How much frustration a ferromagnet on a five-coordinated tetragonal net survives, J = (−0.25, J₂, −1)

Spins 1/2 sit on an infinite five-coordinated tetragonal net. Its 3D cell has eight sites (A1 to A8), and A3(0,1,1) is A3 shifted by (0,1,1) cells. Each cell's 20 bonds form three symmetry classes:
class 1, J₁ = −0.25: A1–A3, A1–A3(0,1,1), A2–A5, A2–A5(0,−1,0), A4–A6, A4–A6(1,0,0), A7–A8, A7–A8(1,0,−1) (making chains)
class 2, J₂ > 0: A1–A2, A3–A5(−1,−1,0), A4–A7, A6–A8(0,−1,−1) (making dimers)
class 3, J₃ = −1: A1–A6(0,0,−1), A1–A8, A2–A6(1,0,0), A2–A8(1,0,−2), A3–A4, A3–A7(0,−1,−2), A4–A5(0,−1,1), A5–A7 (making chains)
H = Σ J Sᵢ·Sⱼ counts each bond once, with ħ = 1. Bound J₂*, the largest J₂ at which the fully polarized state is a ground state.

Bounds are rounded outwards (lower ones down, upper ones up), and a tiny safety margin can shift even round values. Gaps and percentages come from the printed bounds.

Let p₁, p₂, p₃ average the singlet projector Π = 1/4 − S·S by class. A cell's energy exceeds the polarized state's by 2p₁ − 4J₂p₂ + 8p₃. Three spins obey aΠ₁₂ + bΠ₂₃ ≥ Π₁₃/(1/a + 1/b) for a, b > 0, like conductances in series. The path A1–A8–A7–A5–A2 spans a class-2 bond. Sharing each ferromagnetic coupling among that path's symmetry copies gives 1/4 to each of its two class-1 bonds and 1 to each of its two class-3 bonds. So J₂* ≥ 1/(2 × 4 + 2 × 1) = 1/10.

To test a magnon, tilt the spins by small angles proportional to u = 0, 0, −1, −1, 1, 0, 1, 0 on A1, A2, A3, A4, A5, A6, A7, A8, changing sign with each step along the first or second axis. A bond's Π is then proportional to (Δu)², and by class Σ(Δu)² is 8 × 1² = 8, 2 × 2² = 8 and 0. So J₂* ≤ (0.25 × 8)/8 = 1/4 = 0.25.

Each of these optimized states lies below the polarized one for J₂ over its entry, by interval arithmetic.
state | J₂* ≤
one magnon, with Bloch phases (59°, −60°, 119°) per cell | 0.227
16 unentangled spins, repeated by (1,1,0) (1,−1,−1) (0,0,1), with p₂ = 0.50 | 0.251
one 16-site cluster, repeated by (1,1,0) (1,−1,−1) (0,0,1), with p₂ = 0.52 | 0.242
one 16-site cluster joined by four 4-site gates, repeated by (1,1,0) (1,−1,−1) (0,0,1), with p₂ = 0.56 | 0.233
A search for compact bound states of two, three or four magnons found none that beats one magnon.

Spread the coefficients of 2p₁ − 4J₂p₂ + 8p₃ over a cluster to make an operator W, perhaps with added terms whose weights cancel over equivalent places. If W ≥ 0, then summing its symmetry copies shows that no state lies below the polarized one, so J₂* ≥ J₂. Here are six of 50 clusters tried with tuned weights, each the best trade-off of bound and simplicity in its size range, except V, picked as a weaker contrast:
I, a pentagon with one of its 15 neighbours: A1, A2, A5, A7, A8, A5(0,−1,0)
II, a pentagon with four of its 15 neighbours: A1, A2, A5, A7, A8, A4, A3, A6(1,0,0), A3(0,1,2)
III, a pentagon with five of its 15 neighbours: A1, A2, A5, A7, A8, A4, A3, A6(1,0,0), A3(0,1,1), A3(0,1,2)
IV, a pentagon with eight of its 15 neighbours: A1, A2, A5, A7, A8, A4, A3, A6(1,0,0), A3(0,1,1), A8(1,0,−1), A3(0,1,2), A8(1,0,−2), A6(0,0,−1)
V, A1 with four of its five neighbours and eight further sites: A1, A3, A3(0,1,1), A8, A6(0,0,−1), A4, A7(0,0,−1), A7, A4(0,0,−1), A5(−1,−1,0), A5(−1,0,1), A4(−1,0,−1), A7(−1,0,1)
VI, a class-3 bond with six of its eight neighbours and six further sites: A1, A6(0,0,−1), A3, A4(0,0,−1), A2, A8(0,−1,−2), A3(0,1,1), A4(−1,0,−1), A7(0,0,−1), A5(−1,−1,0), A5(0,−1,0), A7(0,−1,−2), A2(−1,−1,0), A8(1,0,−2)
The table has the best J₂ at which a search by Newton's method certified each, to 0.001, with the number of free weights in brackets.
cluster | sites | equal weights | tuned weights | added pair terms | added four-site terms | gap relative to 0.227 | seconds
I | 6 | 0.071 | 0.099 (3) | 0.099 (5) | 0.099 (6) | 56% | 0.2
II | 9 | 0.140 | 0.145 (8) | 0.149 (23) | not run | 34% | 1
III | 10 | 0.122 | 0.145 (9) | 0.150 (27) | not run | 34% | 2
IV | 13 | 0.107 | 0.150 (12) | 0.159 (57) | not run | 30% | 43
V | 13 | 0.088 | 0.099 (5) | 0.124 (16) | not run | 45% | 11
VI | 14 | 0.151 | 0.155 (7) | 0.161 (21) | not run | 29% | 23

At J₂ = 0.15, number the sites of VI from 1 to 14 and share out these weights evenly:
Π, class 1, total 2: 0.6 over 1–3, 2–4; 0.6 over 1–7, 2–8; 0.4 over 5–11, 6–12; 0.4 over 9–14, 10–13
Π, class 2, total −0.6: −0.3 over 1–5, 2–6; −0.3 over 3–10, 4–9
Π, class 3, total 8: 2.1 over 1–2; 2.2 over 3–12, 4–11; 1.6 over 5–14, 6–13; 2.1 over 7–9, 8–10
Interval Cholesky factorization proves W ≥ 0.0073 outside the polarized multiplet, where it vanishes, so J₂* ≥ 0.15. The table's 0.155 comes from a separate certificate at that J₂, with the weights tuned to seven decimals.

The best lower bound is the table's entry for VI with added pair terms, whose certificate isn't printed. So 0.161 ≤ J₂* ≤ 0.227. Cluster VI closes 48% of the distance from 0.1 to 0.227. No state tried beats the single magnon's 0.227, but the bounds leave room for one.